The vertical singlet–triplet gap of pteridine, by partitioning

Pteridine, C₆H₄N₄, has the SMILES c1cnc2ncncc2n1, whose order numbers its heavy atoms. It is held planar, with these (y, z) in Å: C1 (0.58, −2.16), C2 (−0.84, −2.12), N3 (−1.53, −1.00), C4 (−0.80, 0.14), N5 (−1.46, 1.33), C6 (−0.71, 2.41), N7 (0.65, 2.49), C8 (1.30, 1.34), C9 (0.63, 0.10), N10 (1.32, −1.07). Hydrogens lie on the outer bisectors, with C–H = 1.09 Å. Ĥ is the Coulomb Hamiltonian of 8 of its 10 valence π electrons (60 electrons in all are frozen) in 8 orbitals: π₂² π₃² π₄² π₅² of Hartree–Fock (RHF) in 6-31G, and the lowest 4 of the 5 virtual π combinations closest to the STO-3G space. Its rounded integrals define a finite-basis problem, not the continuum one. Energies are in mEh, with totals counted from E(RHF) = −447.092 Eh. The Fock levels are π₂ −548, π₃ −499, π₄ −405 (24% on N7), π₅ −378 (22% on C1), π₆ 83, π₇ 141 (25% on C4), π₈ 208 (21% on C8) and π₉ 300 (20% on C2). Percentages are uncertified weights of orbitals on atoms and, below, of vectors in excitations i → a of the RHF determinant (only the largest are listed). The active orbitals are then relaxed to minimize the mean energy of the two states below (CASSCF), and keep their names.

Bound G = E(triplet) − E(singlet) between the lowest states of each spin in these orbitals (labels in Cs), from growing sets of perturbatively selected configurations. Bounds are rounded outwards. Widths are taken from the printed bounds; other table entries, intermediate steps and diagnostics use unrounded values.

As an exception, the bounds on G come from the printed bounds on the two energies. The Ritz bound U is rounded up.

Each set starts from the heaviest configuration in its spin's lowest state, as found by an untimed diagonalization. The kept configurations give a Ritz bound U, with residual r. Replacing Ĥ's block among the others by anything smaller gives a lower bound, as a small Schur complement. Two choices are a flat floor q, and a scaled diagonal U + κ(D − U), with D each configuration's mean energy. The best q and κ are found from that whole block, and proved by Cholesky factorizations. For small r, the scaled bound is usually about U − e₂/κ, where e₂ = Σr²/(D − U) is the second-order correction.

The singlet (1764 ¹A′ states) starts from RHF's occupations. Its largest second-order terms are 11.1 (π₄ π₅ → π₆ π₇), 6.45 (π₃ π₄ → π₆ π₈) and 4.86 (π₄² → π₆²). With a residual norm of 257.21 and q = 110, the flat bound is 56.13 − √(53.87² + 257.21²) ≈ −206.7.
kept | ms | U | ‖r‖ | q | flat bound | e₂ | κ | scaled bound | state that limits κ
1 | 1700 | 2.3 | 257 | 110 | −206.7 | 89.1 | 0.24 | −179.4 | 31% π₅ → π₆
7 | 1400 | −21.9 | 231 | 111 | −200.4 | 63.1 | 0.27 | −167.3 | 29% π₅ → π₆
29 | 1500 | −59.7 | 168 | 111 | −176.4 | 28.9 | 0.32 | −137.8 | 26% π₅ → π₆
108 | 1700 | −85.0 | 107 | 225 | −130.8 | 8.64 | 0.48 | −105.4 | 23% π₄ → π₇
313 | 1600 | −92.5 | 65.5 | 356 | −104.3 | 2.73 | 0.57 | −97.9 | 2.3% π₂² π₃ → π₆² π₉
794 | 2800 | −95.26 | 27.5 | 449 | −96.87 | 0.420 | 0.66 | −95.95 | 4.0% π₄² π₅ → π₆ π₉²
With 313 kept, the scaled bound is 2.2 under the uncertified −95.726, and the flat one 8.6. Plain U − e₂ is no bound: with 1 kept it gives −86.8, above that −95.726.

The triplet (2352 ³A′ states) starts from π₄ → π₆. Left outside is a state that is 58% π₅ → π₆, too low for a useful κ. With a residual norm of 253.18 and q = 68, the flat bound is 129.48 − √(61.48² + 253.18²) ≈ −131.1.
kept | ms | U | ‖r‖ | q | flat bound | e₂ | κ | scaled bound | state that limits κ
1 | 1900 | 191.0 | 253 | 68 | −131.1 | – | – | – | 58% π₅ → π₆
7 | 5300 | 129.1 | 237 | 151 | −98.2 | 75.0 | 0.07 | −82.3 | 31% π₅ → π₈
34 | 4200 | 105.5 | 210 | 173 | −85.3 | 53.2 | 0.18 | −48.5 | 32% π₂ → π₆
132 | 3600 | 68.6 | 150 | 283 | −23.2 | 21.8 | 0.38 | 12.0 | 26% π₄ π₅ → π₆²
399 | 3300 | 49.3 | 91.8 | 368 | 17.3 | 6.47 | 0.50 | 34.6 | 14% π₄ π₅ → π₇²
1058 | 5800 | 42.8 | 42.2 | 610 | 39.0 | 1.14 | 0.63 | 40.7 | 3.2% π₂ π₄² → π₆ π₇²
With 399 kept, the scaled bound is 6.9 under the uncertified 41.452, and the flat one 24. Plain U − e₂ is no bound: with 7 kept it gives 54.1, above that 41.452. Ignoring the signs outside the kept 399, as Gershgorin's discs do, would cut κ from 0.50 to −1.38.

Row by row, with the better lower bound, G lies in [−133.4, 370.4], [−60.4, 296.4], [11.2, 243.3], [97.0, 174.0], [127.1, 147.2] and [135.96, 138.75]. The last is [3.699, 3.776] eV, with a width of 2.0% of the uncertified |G| = 137.2 mEh. In this space the singlet is lower, as row 3 is the first to show.